The vorticity at which a superconducting disc nucleates in a non-uniform field

The linearized Ginzburg–Landau operator H = (−i∇ − A)² acts on the continuum disc r < 1, with ∂ψ/∂r = 0 at r = 1. The field is B = 8r², so A_φ = 2r³. Which angular factor e^(imφ) has the lowest level E, and what is E?

Bounds are rounded outwards (lower ones down, upper ones up). Gaps come from the printed numbers.

The enclosed flux is Φ = 2r⁴ quanta, and sector m has the potential (m − Φ)²/r². Since 0 ≤ Φ ≤ 2, any m < 0 or m > 2 has a higher potential everywhere than the nearer of those two, and can't be lowest. Put x = r² and write the radial function as r^|m| f(x). For f > 0 obeying the boundary conditions, a sector's lowest level lies within the range of Hf/f (Barta). When its numerator and denominator are expanded in x^j(1 − x)^(n − j), with n the larger degree, Hf/f is a weighted mean of the ratios of their coefficients. Numerical solutions suggest separating the sectors at 1.7.

m = 0: Hf = −4x f″ − 4f′ + 4x³ f, with f′(1) = 0.
  f = 5 − x − x² + x³, f′ = −1 − 2x + 3x²,
  Hf/f = (4 + 16x − 36x² + 20x³ − 4x⁴ − 4x⁵ + 4x⁶)/(5 − x − x² + x³).
The ratios are 4/5 ≈ 0.80, 40/29 ≈ 1.38, 104/69 ≈ 1.51, 116/87 ≈ 1.33, 60/62 ≈ 0.97, 8/24 ≈ 0.33, 0/4 ≈ 0.00, all below 1.7.

m = 1: Hf = −4x f″ − 8f′ − (4x − 4x³)f, with f′(1) = −½f(1).
  f = 9 − 2x − 2x² + x³, f′ = −2 − 4x + 3x²,
  Hf/f = (16 + 12x − 40x² + 44x³ − 12x⁴ − 8x⁵ + 4x⁶)/(9 − 2x − 2x² + x³).
The ratios are 16/9 ≈ 1.78, 108/52 ≈ 2.08, 260/123 ≈ 2.11, 324/153 ≈ 2.12, 240/106 ≈ 2.26, 96/39 ≈ 2.46, 16/6 ≈ 2.67, all above 1.7.

m = 2: Hf = −4x f″ − 12f′ − (8x − 4x³)f, with f′(1) = −f(1).
  f = 2 − x, f′ = −1,
  Hf/f = (12 − 16x + 8x² + 8x³ − 4x⁴)/(2 − x).
The ratios are 12/2 ≈ 6.00, 32/7 ≈ 4.57, 32/9 ≈ 3.56, 24/5 ≈ 4.80, 8/1 ≈ 8.00, all above 1.7.

So the ground state has m = 0. Polynomials fitted to flatten Hf/f about the numerical energies, checked exactly, for it and for m = 1, which lies about 1.34 higher:
degree | E ≥ | E ≤ | m = 1 level ≥ | ≤ | E's gap/splitting | seconds
3 | 0.83 | 1.06 | 2.242 | 2.328 | 0.17 | 0.01
4 | 0.938 | 0.951 | 2.270 | 2.303 | 0.0097 | 0.02
6 | 0.94387 | 0.94467 | 2.28632 | 2.28694 | 6.0e-4 | 0.02
8 | 0.9442638 | 0.9442678 | 2.2866259 | 2.2866299 | 3.0e-6 | 0.03

The candidate sectors' lowest levels are about 0.944 (m = 0), 2.287 (m = 1) and 5.513 (m = 2).

The lowest sector as B is scaled:
factor | m | lower | upper
0.3 | 0 | 0.0895 | 0.0896
0.55 | 0 | 0.2973 | 0.2974
0.85 | 0 | 0.6933 | 0.6934
1 | 0 | 0.9442 | 0.9443
1.1 | 0 | 1.1286 | 1.1287